Lehmann's bounds on two ¹A₁ levels of He₄⁶⁺ (pair of crossed bonds 3R/2 apart, R = 1.25 bohr)

Two electrons move in the continuum around fixed nuclei: the bonds He(1)–He(2) and He(3)–He(4) have length R and are perpendicular to each other and to the line between their midpoints, which are 3R/2 apart, where R = 1.25. In atomic units Ĥ = h₁ + h₂ + 1/r₁₂, with h = −∇²/2 − 2/r_He(1) − 2/r_He(2) − 2/r_He(3) − 2/r_He(4). Energies omit the nuclear repulsion, 2·4/1.25 + 4·4/2.0729 ≈ 14.119. The point group is D2d, with He(1) at (0.44, −0.44, −0.94), He(2) at (−0.44, 0.44, −0.94), He(3) at (0.44, 0.44, 0.94) and He(4) at (−0.44, −0.44, 0.94). In the sector ¹A₁ (totally symmetric), the levels are E₀ ≤ E₁ ≤ …, with each multiplet counted once. Enclose the lowest few together.

Energy bounds are rounded outwards (lower ones and ρ down, upper ones up), and certified gaps are rounded up. The height above E₀ and its percentage come from the printed bounds.

The states of h below −2.52 are counted by the eigenvalues above 1 of its Birman–Schwinger kernel. Expanding that in 1540 Sturmians, with a bound on the rest, shows that eigenvalue number 12 is at most 0.951, so there are only 11: 3×a₁ + 3×b₂ + 2×e + b₁. Gaussian orbitals |i⟩ approximate those, and 3×a₁ + 2×e + 2×b₂ + b₁ more allow for correlation. Bounds on their residuals prove h ≥ Σ eᵢ|i⟩⟨i| − 2.52(1 − P), where P projects on all 21. These are the main ones used below, with their radius about the centre of charge and their e:

orbital | √⟨r²⟩ | e
1a₁ | 1.13 | −6.219
1b₂ | 1.27 | −5.716
1e | 1.35 | −4.699
2a₁ | 1.52 | −3.535
3a₁ | 2.1 | −2.969
2b₂ | 2.0 | −2.754
3b₂ | 2.3 | −2.643

Without repulsion a configuration has its bare energy, the sum of its e. A state with an electron outside P is only known to lie above −6.219 − 2.52 = −8.739, a ceiling on every bound from these orbitals. Bazley's projection restores part of the repulsion: by Cauchy–Schwarz, 1/r₁₂ is at least the operator that is (Q r₁₂ Q)⁻¹ on a set Q of configurations and 0 elsewhere, so that replacement lowers every level.

Alone in Q, a configuration is lifted by 1/⟨r₁₂⟩, which is less than its true ⟨1/r₁₂⟩, while the others stay at their bare energies. The lowest few are:

sector | configuration | bare | ⟨r₁₂⟩ | bare + 1/⟨r₁₂⟩ | ⟨1/r₁₂⟩
¹A₁ | (1a₁)² | −6.219 − 6.219 = −12.438 | 1.463 | −11.75 | 0.899
¹A₁ | (1b₂)² | −5.716 − 5.716 = −11.432 | 1.622 | −10.82 | 0.875
¹A₁ | 1a₁ 2a₁ | −6.219 − 3.535 = −9.754 | 1.672 | −9.16 | 0.859
¹A₁ | (1e)² | −4.699 − 4.699 = −9.398 | 1.407 | −8.69 | 1.02
¹A₁ | 1a₁ 3a₁ | −6.219 − 2.969 = −9.188 | 2.175 | −8.73 | 0.600
¹A₁ | 1b₂ 2b₂ | −5.716 − 2.754 = −8.470 | 2.209 | −8.02 | 0.578
¹A₁ | 1b₂ 3b₂ | −5.716 − 2.643 = −8.359 | 2.395 | −7.94 | 0.573

That projection supplies a ρ ≤ Eₙ. Take the lowest n Ritz functions ψ of K correlated Gaussians, with upper bounds λ and residuals r = (Ĥ − λ)ψ. If their matrix of (Ĥ − x)(Ĥ − ρ) has k negative eigenvalues, then at least k levels lie between x and ρ, so Eₙ₋ₖ > x. That is Lehmann's bound. Even with half its kinetic energy, h is certified to stay above −8.9. So with T the electrons' kinetic energy and any s > 0, Ĥ + c ≥ (T + s)/2 for c = 17.8 + s/2. Dividing the product by Ĥ + c gives a weighted bound, in which (ρ + c)μ takes the place of ‖r‖² when x is near λ, for a certified μ ≥ 2⟨r|(T + s)⁻¹|r⟩. For comparison, "one by one" estimates the gap from applying that to single functions from the top down, each taking as its ρ the better of the result for the level above and Bazley's bound on it.

¹A₁ has 6·7/2 (a₁⊗a₁) + 5·6/2 (b₂⊗b₂) + 4·5/2 (e⊗e) + 2·3/2 (b₁⊗b₁) = 49 configurations. With Q made from the lowest orbitals:

orbitals | size of Q | E₀ ≥ | E₁ ≥ | E₂ ≥
1 | 1 | −11.755 | −11.432 | −9.754
2 | 2 | −11.735 | −10.717 | −9.754
4 | 3 | −11.721 | −10.699 | −9.754
5 | 5 | −11.710 | −10.677 | −9.188
8 | 10 | −11.698 | −10.665 | −9.096
11 | 16 | −11.697 | −10.652 | −9.089
17 | 32 | −11.690 | −10.633 | −9.040
21 | 49 | −11.682 | −10.618 | −9.024

Take n = 2, ρ = −9.024, s = 5 and c = 20.3. In brackets is each Ritz value's gap to its weighted lower bound, with both rounded outwards:

K | λ₀ | λ₁ | seconds
4 | −11.593 (0.561) | −10.460 (1.211) | 0.5
8 | −11.633 (0.202) | −10.526 (0.415) | 1.0
16 | −11.655 (0.036) | −10.553 (0.101) | 2.2
32 | −11.6590 (0.0065) | −10.559 (0.018) | 6.7
64 | −11.65965 (0.00086) | −10.5600 (0.0024) | 21
128 | −11.65973 (0.00011) | −10.56016 (0.00030) | 77

At K = 128, the certified gaps compare with the estimates from the matrix's diagonal alone:

level | ‖r‖²/(ρ − λ) | unweighted gap | μ(ρ + c)/(ρ − λ) | weighted gap | one by one
E₀ | 0.203/2.63573 ≈ 0.077 | 0.078 | 2.43×10⁻⁵·11.276/2.63573 ≈ 0.00010 | 0.00011 | 0.00022
E₁ | 0.276/1.53616 ≈ 0.18 | 0.18 | 3.94×10⁻⁵·11.276/1.53616 ≈ 0.00029 | 0.00030 | 0.00029

level | leading configurations (uncertified) | best enclosure | height above E₀
E₀ | (1a₁)² 92%, (1b₂)² 7% | [−11.65984, −11.65973] | —
E₁ | (1b₂)² 90%, (1a₁)² 6% | [−10.56046, −10.56016] | [1.09927, 1.09968] (±0.019%)